Bounds from closed walks for the attractive Hubbard model on the square lattice at n = 1

Spin-½ electrons move on an infinite two-dimensional lattice. The bond vectors, in the lattice basis, are (1,0), (0,1). Each site has four bonds.

  H = −Σ_bonds t T_ij + Σ_sites U d_i,

with T_ij = Σ_σ (c†_iσ c_jσ + h.c.), n_i = n_i↑ + n_i↓ and d_i = n_i↑ n_i↓. Here t = 1 and U = −6. There is n = 1 electron per site, and e is the ground-state energy per site. What do closed walks prove about e and ⟨d⟩?

Bounds are rounded outwards (lower ones down, upper ones up). Gaps come from the printed bounds.

The Langer–Mattis bound. The lattice is bipartite, so averaging over particle–hole conjugation makes every ⟨n_iσ⟩ = ½. Then b_iσ = (2n_i,−σ − 1)c_iσ has {b, b†} = 1 and ⟨{c, b†}⟩ = 0, so c and b obey Pauli's principle as two orbitals would. Since d = (c†b + b†c)/4 + n_σ/2, H is quadratic in them apart from U/4 per site, and a level ε of the hopping matrix gives the block [[ε, −0.75], [−0.75, 0]] for each spin. Filling the negative levels gives
  e ≥ −1.5 − avg √(ε² + 2.25),
where avg is the mean over that matrix's spectrum. The Fermi sea in a staggered potential ±Δ, averaged over its sign, has ⟨d_i⟩ = ¼ + m_i², m_i being its staggered shift of ⟨n_i↑⟩. With |U|m² ≥ 2Δm − Δ²/|U|,
  e ≤ −1.5 + Δ²/6 − avg √(ε² + Δ²).

The band is ε = −2 cos k₁ − 2 cos k₂. Let w count the walks of j steps to each site. Then Σw², averaged over the start, is M_2j = avg ε^2j.
  From the origin, by j:
    1: 1 on (−1,0), (0,−1), (0,1), (1,0). Σw² = 4.
    2: 4 on (0,0); 2 on (−1,−1), (−1,1), (1,−1), (1,1); 1 on (−2,0), (0,−2), (0,2), (2,0). Σw² = 36.
    3: 9 on (−1,0), (0,−1), (0,1), (1,0); 3 on (−2,−1), (−2,1), (−1,−2), (−1,2), (1,−2), (1,2), (2,−1), (2,1); 1 on (−3,0), (0,−3), (0,3), (3,0). Σw² = 400.
    4: 36 on (0,0); 24 on 4 sites; 16 on 4 sites; 6 on 4 sites; 4 on 8 sites; 1 on 4 sites. Σw² = 4900.
    5: 100 on 4 sites; 50 on 8 sites; 25 on 4 sites; 10 on 8 sites; 5 on 8 sites; 1 on 4 sites. Σw² = 63504.
    6: 400 on (0,0); 300 on 4 sites; 225 on 4 sites; 120 on 4 sites; 90 on 8 sites; 36 on 4 sites; 20 on 4 sites; 15 on 8 sites; 6 on 8 sites; 1 on 4 sites. Σw² = 853776.
So M_2 = 4, M_4 = 36, M_6 = 400, M_8 = 4900, M_10 = 63504 and M_12 = 853776.

In x = ε², the square root has negative even derivatives and positive odd ones. So Gauss's quadrature overestimates its mean, and Radau's, with an extra node at x = 0, underestimates it.
  One Gauss node, at M_2: e ≥ −1.5 − √(4 + 2.25) ≥ −4.0000.
  One Radau node, at M_4/M_2 = 9 with weight M_2²/M_4 = 4/9, and Δ = 2.5: −1.5 + 25/24 − (5/9) × 2.5 − (4/9)√(9 + 6.25) gives e ≤ −3.5828.
More nodes are zeros of the orthogonal polynomials P_(j+1) = εP_j − a_j P_(j−1), with a_j = 4, 5, 3.8, 409/95, 30095/7771, ≈4.1692. Numbers marked ≈ are rounded from exact fractions, which the later steps use. An equation with ≈ has rounded coefficients, and the nodes solve the exact one. Each sum is of weight × square root, and its bound is certified from unrounded values.
  Gauss, to M_6: 5x² − 64x + 76 = 0 at 1.32457 and 11.47543; 0.73643 × 1.89065 + 0.26357 × 3.70478 ≈ 2.36880, so e ≥ −3.8688.
  Radau, to M_8, Δ = 2.5: 19x² − 325x + 1025 = 0 at 4.17084 and 12.93443; 0.39903 × 2.50000 + 0.43056 × 3.22813 + 0.17041 × 4.38000 ≈ 3.13387, so e ≤ −3.5922.
  Gauss, to M_10: 409x³ − 8580x² + 42339x − 24076 = 0 at 0.652158, 6.554285 and 13.771552; 0.580627 × 1.703572 + 0.298461 × 2.967202 + 0.120912 × 4.002693 ≈ 2.358708, so e ≥ −3.8588.
  Radau, to M_12, Δ = 2.5: x³ − 25.147x² + 174.83x − 283.78 ≈ 0 at 2.33397, 8.48728 and 14.32596; 0.31625 × 2.50000 + 0.37786 × 2.92984 + 0.21649 × 3.83892 + 0.08940 × 4.53607 ≈ 3.13431, so e ≤ −3.5926.
Walks of 16 steps give −3.8575 ≤ e ≤ −3.5926, and of 24 or 32 steps give −3.8573 ≤ e ≤ −3.5926, in <0.1 s. By Radau's rule the lower formula is at most −3.8572.

Anderson's bound instead spreads one cell of H − μN over equivalent terms of an operator h on the sites 01 02 10 11 12 21, numbered from 1, and takes its lowest level over all particle numbers. Sites are named by position, so 10 is the site at (1,0). The best weights, at μ = −3, round to
  h = −0.25(T_12 + T_25)/2 − 1.01(T_14 + T_45)/2 − 0.74(T_34 + T_46)/2 − 0.88(d_1 + d_5)/2 − 0.42 d_2 − 0.17(d_3 + d_6)/2 − 4.53 d_4 + 0.44(n_1 + n_5)/2 + 0.21 n_2 + 0.08(n_3 + n_6)/2 + 2.27 n_4.
With 0, 1, 2, … electrons the lowest levels are about 0.00, −0.21, −0.88, −0.87, −0.976, −0.952, −0.980, −0.954, −0.984, −0.87, −0.89, −0.21, 0.00. The proved minimum gives e ≥ −0.9837 − 3 = −3.9837. A separate certificate, not shown, has less rounded coefficients, and its own minimum over all particle numbers gives −3.9799.
Below, U varies, and the best bounds' gap is relative to U/2 minus the upper bound.
U | Langer–Mattis | cluster | upper bound | gap
−1.5 | −2.0854 | −2.4099 | −1.9981 | 7.0%
−3 | −2.6325 | −2.8858 | −2.4465 | 20%
−6 | −3.8573 | −3.9799 | −3.5926 | 45%
−12 | −6.5580 | −6.5397 | −6.3224 | 67%
−24 | −12.3152 | −12.2508 | −12.1651 | 52%
The cluster is better at U = −12 and −24. At large |U| the two formulas tend to U/2 − 8/|U| and U/2 − 4/|U|.

Thus, at U = −6, −3.8573 ≤ e ≤ −3.5926. The lower bound comes from walks of 32 steps, by a separate certificate that is not shown. Since e is concave in U with slope ⟨d⟩, the chord to U = −1.5 gives ⟨d⟩ ≥ (−2.0854 + 3.5926)/4.5 ≥ 0.334, and that to U = −24 gives ⟨d⟩ ≤ (−3.5926 + 12.2508)/18 ≤ 0.482. Uncertified, the lower formula's slope is 0.428, and a mean-field state with about the energy of the upper bound has 0.421.